Ground-state bootstrap of coupled anharmonic modes

On the whole of ℝ², with ħ = 1, H = ½(p_x² + p_y²) + V and
  V = 0.25x⁴ + 0.5y² + y⁴ − 0.5xy − 0.5y³.
Bound the ground energy E₀ on both sides.

Bounds, including derived ones, are rounded outwards (lower ones down, upper ones up). Widths, growth factors and percentages come from the printed numbers, and keep two significant digits.

The partial derivatives of V are
  V_x = x³ − 0.5y
  V_y = 4y³ − 1.5y² − 0.5x + y
Stationarity, ⟨[H, O]⟩ = 0, gives
  O = xp_x: ⟨p_x²⟩ = ⟨x⁴⟩ − 0.5⟨xy⟩
  O = yp_y: ⟨p_y²⟩ = 4⟨y⁴⟩ − 1.5⟨y³⟩ − 0.5⟨xy⟩ + ⟨y²⟩
  O = p_x: ⟨x³⟩ − 0.5⟨y⟩ = 0
  O = p_y: 4⟨y³⟩ − 1.5⟨y²⟩ − 0.5⟨x⟩ + ⟨y⟩ = 0
So E₀ = ⟨ε⟩, with ε = 0.75x⁴ + 3y⁴ − 1.25y³ − xy + y².

Every state has ⟨O†O⟩ ≥ 0, and the ground state also has ⟨O†[H, O]⟩ ≥ 0, as O cannot lower its energy. For O = ∂_x + W, with a polynomial W, these are ⟨P⟩ ≥ 0 and ⟨N⟩ ≥ 0, where
  P = xV_x + W² − W_x, N = ½V_xx − 2WV_x + 0.5|∇W|², and likewise in the other variables.

From below:
  O = ∂_x + 0.8x − 0.2y: P₁ = x⁴ + 0.64x² − 0.82xy + 0.04y² − 0.8
  O = ∂_y − 0.1 − 0.2x + 1.5y − 0.1y²: P₂ = 4.01y⁴ + 0.04xy² − 1.8y³ + 0.04x² − 1.1xy + 3.27y² + 0.04x − 0.1y − 1.49
  ε − 0.5P₁ − 0.5P₂ = 0.25x⁴ + 0.995y⁴ − 0.02xy² − 0.35y³ − 0.34x² − 0.04xy − 0.655y² − 0.02x + 0.05y + 1.145
This equals 0.8 + vᵀGv, where the positive pivots of G's Gaussian elimination show that it is a sum of squares:
  v = (y², x², y, x, 1), G = [0.995, 0, −0.175, −0.01, −0.39; 0, 0.25, 0, 0, −0.19; −0.175, 0, 0.125, −0.02, 0.025; −0.01, 0, −0.02, 0.04, −0.01; −0.39, −0.19, 0.025, −0.01, 0.345], pivots ≈ 1.0, 0.25, 0.094, 0.035, 0.011
Hence E₀ ≥ 0.8.

From above:
  O = ∂_x + 1.7x: N₃ = −3.4x⁴ + 1.5x² + 1.7xy + 1.445
  O = ∂_y + 2.6y: N₄ = −20.8y⁴ + 7.8y³ + 2.6xy + 0.8y² − 1.5y + 3.88
  −ε − 0.29N₃ − 0.2N₄ − 0.03V_x − 0.05V_y = 0.236x⁴ + 1.16y⁴ − 0.03x³ − 0.51y³ − 0.435x² − 0.013xy − 1.085y² + 0.025x + 0.265y − 1.19505
This equals −1.71 + vᵀGv:
  v = (y², x², y, x, 1), G = [1.16, 0, −0.255, 0, −0.58; 0, 0.236, 0, −0.015, −0.22; −0.255, 0, 0.075, −0.0065, 0.1325; 0, −0.015, −0.0065, 0.005, 0.0125; −0.58, −0.22, 0.1325, 0.0125, 0.51495], pivots ≈ 1.2, 0.24, 0.019, 0.0018, 0.019
Hence E₀ ≤ 1.71.

Give weight 1 to x and y and weight 2 to each momentum. Both conditions, for all O up to a total weight, and stationarity, for products of two such O, form a semidefinite program in the moments. Its least and greatest ⟨H⟩ bound E₀, and its duals are checked exactly. The width between the bounds is relative to the zero-point energy, E₀ − min V ≈ 1.21.

constraints | free moments | lower | upper | width | seconds
⟨V⟩ with position moments only | 14 | −0.0203 | none | — | 0.009
weight 2, without ⟨O†[H, O]⟩ ≥ 0 | 11 | 0.89 | none | — | 0.02
weight 2 (8 operators) | 17 | 0.89 | 1.68 | 0.65 | 0.02
weight 3 (16 operators) | 35 | 1.1918 | 1.227 | 0.029 | 0.06
weight 4 (30 operators) | 52 | 1.194572 | 1.19510 | 4.4×10⁻⁴ | 0.3
weight 5 (50 operators) | 85 | 1.19458431 | 1.19458505 | 6.1×10⁻⁷ | 2
weight 6 (80 operators) | 115 | 1.19458434 | 1.19458435 | 8.3×10⁻⁹ | 8

Trial states give E₀ ≤ 1.205 (Hartree product) and E₀ ≤ 1.19458435 (44 oscillator states a variable). The bootstrap's upper bound passes the first at weight 4.

With constraints left out at weight 4, each bound's distance from the opposite end of the best interval, [1.19458434, 1.19458435], grows by the factor in brackets:

restriction | lower | upper
no product of two momenta | 1.19448 (×8.4) | 1.19515 (×1.1)
no O above weight 2 mixes variables | 1.194513 (×5.8) | 1.19543 (×1.6)
⟨O†O⟩ only without momenta | 0.93 (×21000) | 1.273 (×150)
⟨O†[H, O]⟩ ≥ 0 only to weight 3, stationarity kept | 1.1918 (×230) | 1.227 (×63)
⟨O†O⟩ only to weight 3 | 1.1920 (×210) | 1.205 (×20)

The same constraints bound other means. The further columns are uncertified.

mean of | certified at weight 4 | a loose optimum at weight 2, without ⟨O†[H, O]⟩ ≥ 0 | Hartree product state
x | [0.04118, 0.04209] | 0.027 | 0.042
y | [0.10054, 0.10092] | 0.11 | 0.10
x² | [0.4644, 0.4660] | 0.66 | 0.46
y² | [0.27535, 0.27582] | 0.36 | 0.27
xy | [0.04458, 0.04501] | 0.10 | 0.0042
x⁴ | [0.58237, 0.58284] | 0.44 | 0.56
p_x² | [0.55999, 0.56040] | 0.39 | 0.56

The covariance of x and y is in [0.04033, 0.04087], so they are correlated. A Gaussian with variances 0.44 and 0.25, centred at (0.04, 0.1), gives E₀ ≤ 1.2230, above the best upper bound by 2.3% of the zero-point energy. The harmonic approximation min V + ½Σω, with min V ≈ −0.020 and ω ≈ 0.68, 1.23, gives 0.935, which is provably too low.